Relaxation rate of a kinetically constrained spin chain

In equilibrium the sites of an infinite chain independently hold 0 or 1, with probabilities 1/4 and 3/4. Site i is redrawn at rate 1 in the surroundings 0·11, 1·01, 1·10 and at rate 2 in the surroundings 1·11 (the dot is site i), and is frozen otherwise. Bound the generator's gap Δ.

All bounds are rounded outwards (lower ones down, upper ones up). The percentage width comes from the printed bounds, as does the percentage after “at least”, which is rounded down.

Minus the generator is H = Σhᵢ, where hᵢ = g(1 − average over site i), and the rate g depends on the context, which is written with a dot for that site. A site with 11 on its right is always mobile, so that string can spread to free any site, and only constants are invariant.

On 2 free sites (in parentheses) between fixed ones, the nonzero blocks of H are
0(00,01,10,11)11 (and 1 more with this spectrum): [[3,−3,0,0], [−1,4,0,−3], [0,0,6,−6], [0,−1,−2,3]]/4, characteristic polynomial x(16x³ − 64x² + 75x − 24), eigenvalues 0, 0.523, 1.35, 2.13
0(01,10,11)10 (and 1 more with this spectrum): [[3,0,−3], [0,3,−3], [−1,−1,2]]/4, eigenvalues 0, 3/4, 5/4
0(10,11)01 (and 1 more with this spectrum): [[3,−3], [−1,1]]/4, eigenvalues 0, 1
1(00,01,10,11)11: [[6,−3,−3,0], [−1,7,0,−6], [−1,0,7,−6], [0,−2,−2,4]]/4, characteristic polynomial x(4x − 7)(4x² − 17x + 16), eigenvalues 0, (17 − √33)/8, 7/4, (17 + √33)/8

On 3 free sites, the slowest blocks of H are
0(000,001,010,011,100,101,110,111)11: [[3,−3,0,0,0,0,0,0], [−1,4,0,−3,0,0,0,0], [0,0,6,−6,0,0,0,0], [0,−1,−2,6,0,0,0,−3], [0,0,0,0,6,−3,−3,0], [0,0,0,0,−1,7,0,−6], [0,0,0,0,−1,0,7,−6], [0,0,0,−1,0,−2,−2,5]]/4, characteristic polynomial x(4x − 7)(512x⁶ − 4736x⁵ + 16960x⁴ − 29776x³ + 26676x² − 11319x + 1728), eigenvalues 0, 0.339, 0.702, 1.35, 1.45, …
0(001,010,011,100,101,110,111)10: [[3,0,−3,0,0,0,0], [0,3,−3,0,0,0,0], [−1,−1,5,0,0,0,−3], [0,0,0,3,0,−3,0], [0,0,0,0,6,0,−6], [0,0,0,−1,0,4,−3], [0,0,−1,0,−2,−1,4]]/4, characteristic polynomial x(4x − 3)(512x⁵ − 3200x⁴ + 7360x³ − 7648x² + 3504x − 567), eigenvalues 0, 0.374, 0.580, 3/4, 1.35, …
1(001,010,011,101,110,111)01: [[3,0,0,−3,0,0], [0,6,−3,0,−3,0], [0,−1,7,0,0,−6], [−1,0,0,4,0,−3], [0,−1,0,0,4,−3], [0,0,−2,−1,−1,4]]/4, characteristic polynomial x(x − 1)(256x⁴ − 1536x³ + 3168x² − 2608x + 675), eigenvalues 0, 0.474, 1, 1.37, 1.58, …

Upper bounds. A test function Σₓe^(ikx)uₓ gives Δ ≤ f/S, its Dirichlet form over its variance, per site. Below, [w] is 1 where the string w occurs and 0 elsewhere. For u = [000000] at k = 0, f sums probability × rate × |change|² over one direction of each move that contributes: 00000(1→0)11 27/65536 × 1/4 × 1. S is the Fourier sum of the covariances at all distances, and both come from unrounded values. The best few distinct bounds from each length of string, with k the best multiple of π/2 or π/3 for each u:
u | mean | covariance at distance 0, 1, … | k | S | f | Δ ≤
[0] | 1/4 | 3/16 | 0 | 3/16 | 243/1024 | 81/64
[00] | 1/16 | 15/256, 3/256 | 0 | 21/256 | 27/512 | 9/14
[01] | 3/16 | 39/256, −9/256 | π | 57/256 | 297/1024 | 99/76
[000] | 1/64 | 63/4096, 15/4096, 3/4096 | 0 | 99/4096 | 27/4096 | 3/11
[100] | 3/64 | 183/4096, −9/4096, −9/4096 | π/2 | 201/4096 | 189/4096 | 63/67
[0000] | 1/256 | 255/65536, 63/65536, 15/65536, 3/65536 | 0 | 417/65536 | 27/16384 | 36/139
[00000] | 1/1024 | 0.000976, 0.000243, 0.0000601, 0.0000143, … | 0 | 1695/1048576 | 27/65536 | 144/565
[000000] | 1/4096 | 0.000244, 0.0000610, 0.0000152, 3.76×10⁻⁶, … | 0 | 6813/16777216 | 27/262144 | 192/757
Optimizing u on 2, 3, 7, 9 sites (2, 4, 64, 256 parameters, 0.3 s) gives Δ ≤ 0.638, 0.264, 0.164, 0.152 at k = 0.

Lower bounds. Let εₘ be the least nonzero level of m consecutive terms with the worst fixed boundary. Terms more than 2 apart commute, so their products are ≥ 0, and ‖h‖ ≤ 2. Squaring the block and adding its translates, as Knabe did, then gives Δ ≥ (mεₘ − 2² × 2)/(m − 2), which no length below makes positive. More flexibly, a semidefinite program makes Σᵢⱼhᵢhⱼ/(m − |i − j|) − γΣhᵢ/m + Y⊗1 − 1⊗Y ≥ 0 on the block, where Y acts on the excited states of m − 1 terms, within each class of strings that they connect. Over all translates Y cancels and only distant products are missing, so H² ≥ γH and Δ ≥ γ.
m | largest matrix | εₘ ≥ | that boundary | unknowns in Y | γ | seconds
3 | 8 | 0.3390 | 0…11 | 26 | fails (≈ −0.00066) | 0.03
4 | 16 | 0.2556 | 0…11 | 133 | 0.0965 | 0.07
5 | 32 | 0.2139 | 0…11 | 585 | 0.118 | 0.2
6 | 64 | 0.1898 | 0…11 | 2455 | 0.122 | 4
7 | 128 | 0.1746 | 0…11 | – | not run | 0.04
8 | 256 | 0.1644 | 0…11 | – | not run | 0.2

What mattered at m = 5. Each version of that inequality is limited by a worst block state (uncertified), whose products at distance 0, 1, … add up to about the best γ, in units of its energy. With Y = 0 it has 20, 34, 30, 10, 6% of its energy on successive terms, whereas Y forces equal shares.
version | % of its energy in the leading contexts | products by distance | γ
Y = 0 | 0·11: 86, 1·11: 10, 1·01: 3, 1·10: 1 | 1.105, −0.550, −0.709, 0.032, 0.002 | none
no products beyond distance 2 | 0·11: 84, 1·01: 7, 1·11: 7, 1·10: 2 | 1.0645, −0.5307, −0.4859 | 0.0479
full | 0·11: 92, 1·01: 4, 1·11: 3, 1·10: 1 | 1.034, −0.590, −0.354, 0.023, 0.006 | 0.118

So 0.122 ≤ Δ ≤ 0.152, a width of 20% of the upper bound. The level ε₈ exceeds Δ by at least 8.1%.